Moment hierarchy for the spin-1/2 Heisenberg model on the star lattice with centred triangles, J = (1, 1, 1)

Spins 1/2 sit on the infinite star lattice with centred triangles. Its 2D cell has eight sites (A1 to A6, B1, B2), and A6(0,−1) is A6 shifted by (0,−1) cells. Each cell's 15 bonds form three symmetry classes:
class 1, J₁ = 1: A1–A2, A1–A3, A2–A3, A4–A5, A4–A6, A5–A6 (making triangles)
class 2, J₂ = 1: A1–A6(0,−1), A2–A4, A3–A5(−1,0) (making dimers)
class 3, J₃ = 1: A1–B1, A2–B1, A3–B1, A4–B2, A5–B2, A6–B2 (spokes, making three-arm stars)
H = Σ J Sᵢ·Sⱼ counts each bond once, with ħ = 1. Bound the ground-state energy per site, e.

Bounds and proved ranges are rounded outwards (lower ends down, upper ends up). Gaps and percentages come from the printed numbers.

Let c₁, c₂, c₃ be the means of ⟨S·S⟩ over each class. Then e = 0.75 c₁ + 0.375 c₂ + 0.75 c₃. Adding angular momenta shows c₂ ≥ −3/4 on a bond, 2c₁ + c₂ + c₃ ≥ −3/2 on a four-arm star (A1, A2, A3, B1, A6(0,−1)) and c₁ + 2c₃ ≥ −3/4 on a triangle (A1, A3, B1). Multiplying by 0.125, 0.25 and 0.25 and summing gives e ≥ −0.6563.

Any state bounds e from above. These repeat a unit along the given cell vectors, perhaps with commuting or disjoint gates on top, so that interval arithmetic can evaluate them on the infinite lattice.
optimized unit | repeated by | e ≤
eight unentangled spins | (1,0) (0,1) | −0.2187
eight spins with 15 commuting gates exp(−iθSᶻSᶻ), one a bond, in local axes | (1,0) (0,1) | −0.3897
one 16-site cluster | (1,0) (1,−2) | −0.3985
one 16-site cluster joined by three 4-site gates | (1,0) (1,−2) | −0.4202

The matrix ⟨P†Q⟩ over any list of operators is positive semidefinite in every state. A ground state averaged over symmetries keeps its energy, so entries can be equated under translations and 12 point operations, and many vanish or coincide by spin symmetries and time reversal. Optimizing over the remaining entries, or moments, is a semidefinite program, whose dual certificate is verified in interval arithmetic. Lists are centred on A1 and B1, with 1 included, and reach is the sum of an operator's sites' distances from the centre, in bonds. For example, with A1, A2, A6(0,−1) as sites 0 to 2, the matrix's real part, summed over components, includes
P \ Q | S₀ | S₁ | S₂ | iS₀×S₁ | iS₀×S₂
S₀ | 3/4 | c₁ | c₂ | −c₁ | −c₂
S₁ | c₁ | 3/4 | ⟨S₁·S₂⟩ | c₁ | 0
S₂ | c₂ | ⟨S₁·S₂⟩ | 3/4 | 0 | c₂
iS₀×S₁ | −c₁ | c₁ | 0 | 3/8 − (1/2)c₁ | (1/2)⟨S₁·S₂⟩
iS₀×S₂ | −c₂ | 0 | c₂ | (1/2)⟨S₁·S₂⟩ | 3/8 − (1/2)c₂

rung | operators added (how many at each centre) | moments | e ≥ | relative gap to −0.4202 | uncertified c₁, c₂, c₃ | seconds
1 | Sᵢ to reach 1 (5+4) | 5 | −0.6563 | 56% | −0.25, −0.75, −0.25 | <0.1
2 | Sᵢ to reach 6 (62+52) | 97 | −0.6563 | 56% | −0.25, −0.75, −0.25 | <0.1
3 | Sᵢ·Sⱼ on bonds to reach 9 (61+51) | 258 | −0.5404 | 29% | −0.13, −0.59, −0.30 | 0.2
4 | Sᵢ×Sⱼ on bonds to reach 8 (45+33) | 474 | −0.4565 | 8.6% | −0.14, −0.47, −0.23 | 0.6
5 | rank-2 SᵢSⱼ on bonds to reach 8 (45+33) | 474 | −0.4565 | 8.6% | −0.14, −0.47, −0.23 | 0.4
6 | products of spins two steps apart to reach 4 (60+54) | 977 | −0.4558 | 8.5% | −0.15, −0.46, −0.23 | 2
7 | three-spin products to reach 3 (48+28) | 1395 | −0.4484 | 6.7% | −0.13, −0.47, −0.23 | 3
8 | Sᵢ·Sⱼ on bonds to reach 16 (182+153); Sᵢ×Sⱼ on bonds to reach 13 (128+114); rank-2 SᵢSⱼ on bonds to reach 13 (128+114); products of spins two steps apart to reach 5 (72+54); three-spin products to reach 8 (152+124) | 4487 | −0.4463 | 6.2% | −0.13, −0.47, −0.23 | 47
Rank 2 is the symmetric traceless part of the tensor product, and pairs two steps apart get all three products. Three-spin products live on connected triples, as Sᵢ(Sⱼ·Sₖ) and Sᵢ·(Sⱼ×Sₖ).

Starting from rung 7's −0.4484, each group of operators is either dropped or extended by one shell, and the extensions' gains were used to choose rung 8:
operators | e ≥ if dropped | next reach (how many) | moments | e ≥ if extended
Sᵢ | −0.4495 | 7 (82+76) | 1580 | −0.4484
Sᵢ·Sⱼ on bonds | −0.4489 | 10 (73+69) | 1421 | −0.4480
Sᵢ×Sⱼ on bonds | −0.4505 | 9 (61+51) | 1546 | −0.4478
rank-2 SᵢSⱼ on bonds | −0.4484 | 9 (61+51) | 1546 | −0.4484
products of spins two steps apart | −0.4486 | 5 (72+54) | 1482 | −0.4484
three-spin products | −0.4558 | 4 (64+52) | 1536 | −0.4480
Dropping three-spin products costs most, 0.0074 or 26% of that rung's gap. Of the extensions that were run, that of Sᵢ×Sⱼ on bonds gains most, 0.0006 or 2.1% of that rung's gap. Adding Sᵢ·Sⱼ on bonds gained 0.1159 at first, but only 0.0005 of that is lost by dropping them now.

Rung 8 raises the −0.6563 worked out above to −0.4463, with a separate certificate that isn't printed. So −0.4463 ≤ e ≤ −0.4202, which is 0.2015 to 0.2276 below the unentangled state's −0.2187. Diagonalizing 16 sites with periods (1,0) (1,−2) gives an uncertified −0.4550, which the lower bound rules out for the infinite lattice. Minimizing and maximizing a mean under rung 7 and e ≤ −0.4202 bounds it too.
symmetry-averaged mean | rung 8, uncertified | best trial state | proved range
c₁ | −0.128 | −0.141 | −0.244 to 0.031
c₂ | −0.471 | −0.381 | −0.666 to −0.174 (valid, but the solve stopped short)
c₃ | −0.232 | −0.229 | −0.322 to −0.113
S·S on A1–B2(0,−1) (2 steps) | 0.099 | not run | −0.061 to 0.186
S·S on A1–A4 (2 steps) | 0.066 | not run | −0.047 to 0.126
S·S on A1–B2 (3 steps) | 0.043 | not run | −0.219 to 0.188
S·S on A1–A5 (3 steps) | −0.017 | not run | not run
S·S on A1–B1(0,−1) (4 steps) | −0.032 | not run | not run

At other values of J₃, rung 7 and a state with commuting gates, its repeating unit and angles chosen afresh for each row, give these bounds, beside the rung's uncertified means:
J₃ | e ≥ | e ≤ | relative gap | c₁ | c₂ | c₃ | S·S on A1–B2(0,−1)
0.25 | −0.3597 | −0.3088 | 16% | −0.18 | −0.56 | −0.07 | 0.05
0.5 | −0.3783 | −0.3256 | 16% | −0.17 | −0.53 | −0.13 | 0.08
0.75 | −0.4086 | −0.3509 | 16% | −0.15 | −0.50 | −0.19 | 0.09
1.25 | −0.4951 | −0.4371 | 13% | −0.10 | −0.47 | −0.26 | 0.11
1.5 | −0.5468 | −0.4854 | 13% | −0.06 | −0.47 | −0.29 | 0.11
2 | −0.6613 | −0.5841 | 13% | 0.003 | −0.48 | −0.32 | 0.12